Consistent marginals for the quantum Ashkin–Teller chain

Each cell n ∈ ℤ has two spins ½, with Pauli matrices (Xₙ, Yₙ, Zₙ) and (X′ₙ, Y′ₙ, Z′ₙ), and

H = Σₙ [−XₙXₙ₊₁ − X′ₙX′ₙ₊₁ − Zₙ − Z′ₙ − XₙX′ₙXₙ₊₁X′ₙ₊₁ − ZₙZ′ₙ].

Bound the ground-state energy per cell, e, by requiring a cluster's density matrix to look translation invariant.

Gaps and percentages come from the printed, rounded numbers, unless stated otherwise.

On the consecutive sites 1, 1′, 2, 2′, 3 (written 1…3), sharing each term equally among its copies gives

K = −(1/2) (X₁X₂ + X₂X₃ + Z′₁ + Z′₂ + Z₁Z′₁ + Z₂Z′₂) − X′₁X′₂ − (1/3) (Z₁ + Z₂ + Z₃) − X₁X′₁X₂X′₂,

whose translates add up to H. The sectors of K begin at −3.9332 for even parity of the number of steps down from all spins up and −3.557 for odd. So e ≥ −3.934 (bounds are verified and rounded outwards). Averaged over translations, the true state has the same reduced density matrix (marginal) on sites 1, 1′, 2 and on 2, 2′, 3, and minimizing ⟨K⟩ under that condition raises the bound to −3.818. To see what matters, each row below requires one more operator to have the same mean on all its copies in the cluster. Each was picked for its gain and simplicity, from up to 13 tried at that step.

operator | copies' means in the previous optimal density matrix | e ≥ | part of the full gain so far | lost if only this row is dropped (from unrounded values)
Zₙ | 0.65, 0.60, 0.84 | −3.873 | 53% | 77%
Z′ₙZₙ₊₁ | 0.64, 0.48 | −3.843 | 78% | 43%
ZₙZ′ₙ | 0.66, 0.56 | −3.822 | 97% | 14%
ZₙZ′ₙZₙ₊₁ | 0.556, 0.600 | −3.819 | 99% | 2%

The multipliers of these conditions add terms that cancel between translates. Rounded, they give the certificate

K′ = −0.5 X₁X₂ − 0.5 X₂X₃ − X′₁X′₂ − 0.45 Z₁ − 0.85 Z₂ + 0.3 Z₃ − 0.5 Z′₁ − 0.5 Z′₂ − X₁X′₁X₂X′₂ − 0.15 Z₁Z′₁ − 0.85 Z₂Z′₂ + 0.55 Z′₁Z₂ − 0.55 Z′₂Z₃ − 0.1 Z₁Z′₁Z₂ + 0.1 Z₂Z′₂Z₃.

The sectors of K′ begin at −3.8192 for even parity and −3.806 for odd. So e ≥ −3.820. The last row's −3.819 uses the multipliers before rounding, and the full −3.818 uses all the conditions, in separate certificates.

Matrix-product states of bond dimension χ give e ≤ −3.521 (χ = 2), −3.541 (χ = 4), −3.544 (χ = 8) and −3.545 (χ = 16 to 32). The best product state found has −3.348, so the correlation energy is about 0.197. The table's three lower bounds impose no condition, equal means for the terms of H, and equal marginals. The gap from the third to −3.545 is given relative to the correlation energy.

best cluster tried of each length | states | no condition | terms of H | marginals | gap | time
1…2′ | 16 | −4 | −4 | −4 | 231% | 0.03 s
1…3 | 32 | −3.934 | −3.86901 | −3.818 | 139% | 0.04 s
1…3′ | 64 | −3.819 | −3.738 | −3.738 | 98% | 0.05 s
1…4 | 128 | −3.797 | −3.695 | −3.655 | 56% | 0.1 s
1…4′ | 256 | −3.747 | −3.652 | −3.652 | 54% | 0.6 s

Hence −3.652 ≤ e ≤ −3.545. The lower bound comes from the marginals on sites 1…4′, by a separate certificate that is not printed. On sites 1…4′, operators outside H add nothing to the digits of −3.652.

uncertified mean | optimum on 5 spins | on 8 | trial state
XₙXₙ₊₁ | 0.651 | 0.609 | 0.605
X′ₙX′ₙ₊₁ | 0.673 | 0.609 | 0.605
Zₙ | 0.651 | 0.608 | 0.577
Z′ₙ | 0.673 | 0.608 | 0.577
XₙX′ₙXₙ₊₁X′ₙ₊₁ | 0.585 | 0.609 | 0.605
ZₙZ′ₙ | 0.585 | 0.608 | 0.577
Z′ₙZₙ₊₁ | 0.585 | 0.481 | 0.422
ZₙZ′ₙZₙ₊₁ | 0.585 | 0.481 | 0.422

The optimum has entropy under 0.01 bits on sites 1…3 but 1.27 on 1, 1′, 2, a drop that no translation-invariant state can have. On 1…4′ the drop is 1.3 bits.

With coefficient g on O = ZₙZ′ₙ, equal marginals within sites 1…4 and freshly optimized trial states with χ ≤ 16 give:

g | e ≥ | e ≤ | product state | gap | ⟨O⟩ at the optimum | in the trial state
−0.25 | −3.348 | −3.297 | −3.272 | 204% | 0.230 | 0.184
−0.5 | −3.419 | −3.354 | −3.293 | 107% | 0.344 | 0.269
−1 | −3.655 | −3.545 | −3.348 | 56% | 0.596 | 0.566
−1.5 | −4.002 | −3.930 | −3.500 | 17% | 0.778 | 0.843
−2 | −4.416 | −4.369 | −4.000 | 13% | 0.868 | 0.903